Bose–Hubbard model on the kagome lattice at fixed chemical potential: moment bootstrap

Each site of the infinite kagome lattice (corner-sharing triangles) holds any number of bosons, n = b†b. A site has 4 neighbours.
H = −Σ_⟨ij⟩ (b_i†b_j + h.c.) + 20 Σ n_i(n_i − 1) − 16 Σ n_i.
Bound e, the lowest energy per site over all particle numbers.

Bounds and proved ranges are rounded outwards (lower ends down, upper ends up). Gaps come from the rounded bounds.

For a first lower bound, dropping (b_i − b_j)†(b_i − b_j) ≥ 0 from every bond leaves 20n(n − 1) − 20n on each site. For n = 0, 1, 2, … this convex function starts 0, −20, 0, 60, so e ≥ −20.

Trial states give the upper bounds −16 from mean-field theory, which has n = 1; −16.1073 from a product of clusters of 3 sites. A pair gas starts from n = 1 everywhere, with energy −16. Exciting a bond to the normalized first-order correction to its two sites costs Δ = 40, with matrix element τ = 2. Let ψ be the square root of a distribution that excites disjoint bonds with weight y² each, y = 0.049. As ψ ≥ 0 and no off-diagonal element of H is positive, other hops can be dropped, and a bond that is excited with probability w adds at most w(Δ − 2τ/y). The monomer–dimer recursion gives w ≥ 0.0023614. With 2 bonds per site that adds at most −0.19662, so e ≤ −16.1966.

The bootstrap works with the moments of a large periodic lattice's ground state, which stays a ground state when averaged over the space group, complex conjugation and the global phase. Let 1 be a neighbour of site 0, and average over the choices. Then
e = −16⟨n⟩ + 20⟨b†²b²⟩ − 4⟨b₀†b₁⟩.
Minimizing this under constraints that the ground state obeys gives a lower bound. For any operators O, the matrix ⟨O†O′⟩ is positive (positivity), and ⟨[H, O]⟩ = 0 (stationarity). As no O can lower the energy, the matrix G(O, O′) = ½⟨O†[H, O′] + O′†[H, O]⟩ is positive too (stability). For example,
G(b, b) = 16⟨n⟩ − 40⟨b†²b²⟩ + 4⟨b₀†b₁⟩
G(b†, b†) = −16 + 64⟨n⟩ + 40⟨b†²b²⟩ − 4⟨b₀†b₁⟩
G(n, n) = 4⟨b₀†b₁⟩
G(b², b²) = −8⟨b†²b²⟩ − 80⟨b†³b³⟩ + 8⟨b₀†²b₀b₁⟩
G(b†b², b†b²) = −24⟨b†²b²⟩ − 104⟨b†³b³⟩ − 40⟨b†⁴b⁴⟩ + 8⟨b₀†²b₀b₁⟩ + 4⟨b₀†³b₀²b₁⟩
G(b†², b†²) = 16 + 512⟨n⟩ + 488⟨b†²b²⟩ + 80⟨b†³b³⟩ − 16⟨b₀†b₁⟩ − 8⟨b₀†²b₀b₁⟩
G(b, b†b²) = −24⟨b†²b²⟩ − 40⟨b†³b³⟩ + 4⟨b₀†²b₀b₁⟩

The first rung is positivity for the operators 1, b₀², b₀³, and b, b† and n on site 0 and its 4 neighbours. Later rungs add stationarity and stability, which grow with the moments in use, and these groups of operators with their adjoints (not counting any that the first rung has):
hops (8 operators): b_i†b_j, n_j on bonds at site 0
far (44 operators): b within three steps
two-step (28 operators): b_i†b_k for two-step paths that contain site 0, other than the hops
cubics (42 operators): b_i, n_i b_i, n_i b_j, b_i†b_j² on the hops' bonds
pairs (17 operators): b_i², b_i b_j there
quartics (25 operators): b_i†²b_i², b_i†²b_i b_j, n_i n_j there
integers: ⟨O†(n₀ − m)(n₀ − m − 1)O′⟩ is positive, for m = 0…3 and O of degree 2 or less
Each dual certificate is checked in interval arithmetic. Its residual is controlled by a priori bounds ⟨b†ᵏbᵏ⟩ ≤ 1.5, 0.75, 0.13, 0.047, … for k = 1, 2, …, which follow from G(bᵏ, bᵏ) ≥ 0.

Each row keeps the earlier constraints. Where there was a choice, the first column shows the gap that each candidate would leave, and the best was taken. Gaps to −16.1966 are relative to the size of the best trial state's retained hopping energy, which is 0.386.
gap if added | added | moments | largest matrix | e ≥ | gap | seconds (other candidates excluded)
– | first rung | 9 | 6 | −20.0001 | 985% | 0.03
– | stationarity and stability | 15 | 6 | −20.0001 | 985% | 0.03
hops 84%, far 985%, two-step 238%, cubics 46%, pairs 983%, quartics 826%, integers 982% | cubics | 66 | 26 | −16.3744 | 46% | 0.06
hops 24%, far 37%, two-step 41%, pairs 43%, quartics 24%, integers 18% | integers | 105 | 26 | −16.2665 | 18% | 0.1
hops 18%, far 7.2%, two-step 18%, pairs 18%, quartics 18% | far | 222 | 48 | −16.2242 | 7.2% | 0.4
hops 6.9%, two-step 7.2%, pairs 7.0%, quartics 7.1% | hops | 243 | 48 | −16.2234 | 6.9% | 0.8
two-step 6.7%, pairs 6.9%*, quartics 6.3% | quartics | 773 | 48 | −16.2209 | 6.3% | 2
two-step 5.7%, pairs 6.3% | two-step | 861 | 67 | −16.2187 | 5.7% | 2
– | pairs | 861 | 67 | −16.2187 | 5.7% | 3
The last rung has 104 stationarity equations. Its gap is 43% without stability, 9.1% without cubics, 8.4% without far, 6.7%* without quartics, 6.6% without hops, 6.3% without two-step, 5.8% without integers, 5.8% without stationarity and still 5.7% without pairs. An asterisk means that the solver stalled short of the optimum, and the entry is the best that was certified with those constraints or some of them.

Some optimal moments of the first and last rungs follow. They are uncertified, and quantities at an optimum use their unrounded values. Extremizing a moment on the last rung, with the energy held below the best trial state's, proves a range for it. A dash marks a first-rung moment that isn't in e.
moment | first rung | last rung | proved range
⟨n⟩ | 1.0000 | 1.0000 | 0.9969 to 1.0005
⟨b†²b²⟩ | 0.00001 | 0.0122 | 0.0105 to 0.0132
⟨b₀†b₁⟩ | 1.000 | 0.115 | 0.105 to 0.126
⟨n₀n₁⟩ | – | 0.9971 | 0.9903 to 0.9982
⟨b†³b³⟩ | – | 0.00004 | 0.000001 to 0.00011
At the last optimum, G(b, b†b²)² ≤ G(b, b) G(b†b², b†b²) reads 0.0574² ≤ 16.0 × 0.178. The bounds leave open whether the density is exactly 1. Maximizing e under the same constraints, with no trial state, gives e ≤ −16.1591. In all, −16.2187 ≤ e ≤ −16.1966. Fitted to the last rung's moments, the operator A ≈ b₀ + 55.2n₀b₀ − 2.21 Σ_j b_j − 0.51n₀ Σ_j b_j − 2.19 Σ_j n_j b_j has ⟨A†A⟩ = 0.010 before rounding, against 1.0 for its first term alone, so its square is a nearly tight constraint.

With stationarity, stability, cubics, integers and far added, at other chemical potentials:
coefficient of Σ n | e ≥ | trial state's e | ⟨n⟩
−6 | −6.232 | −6.196 | 0.966 to 1.002
−26 | −26.233 | −26.196 | 0.9983 to 1.0071
−36 | −37.73 | −36.85 | 1.10 to 1.63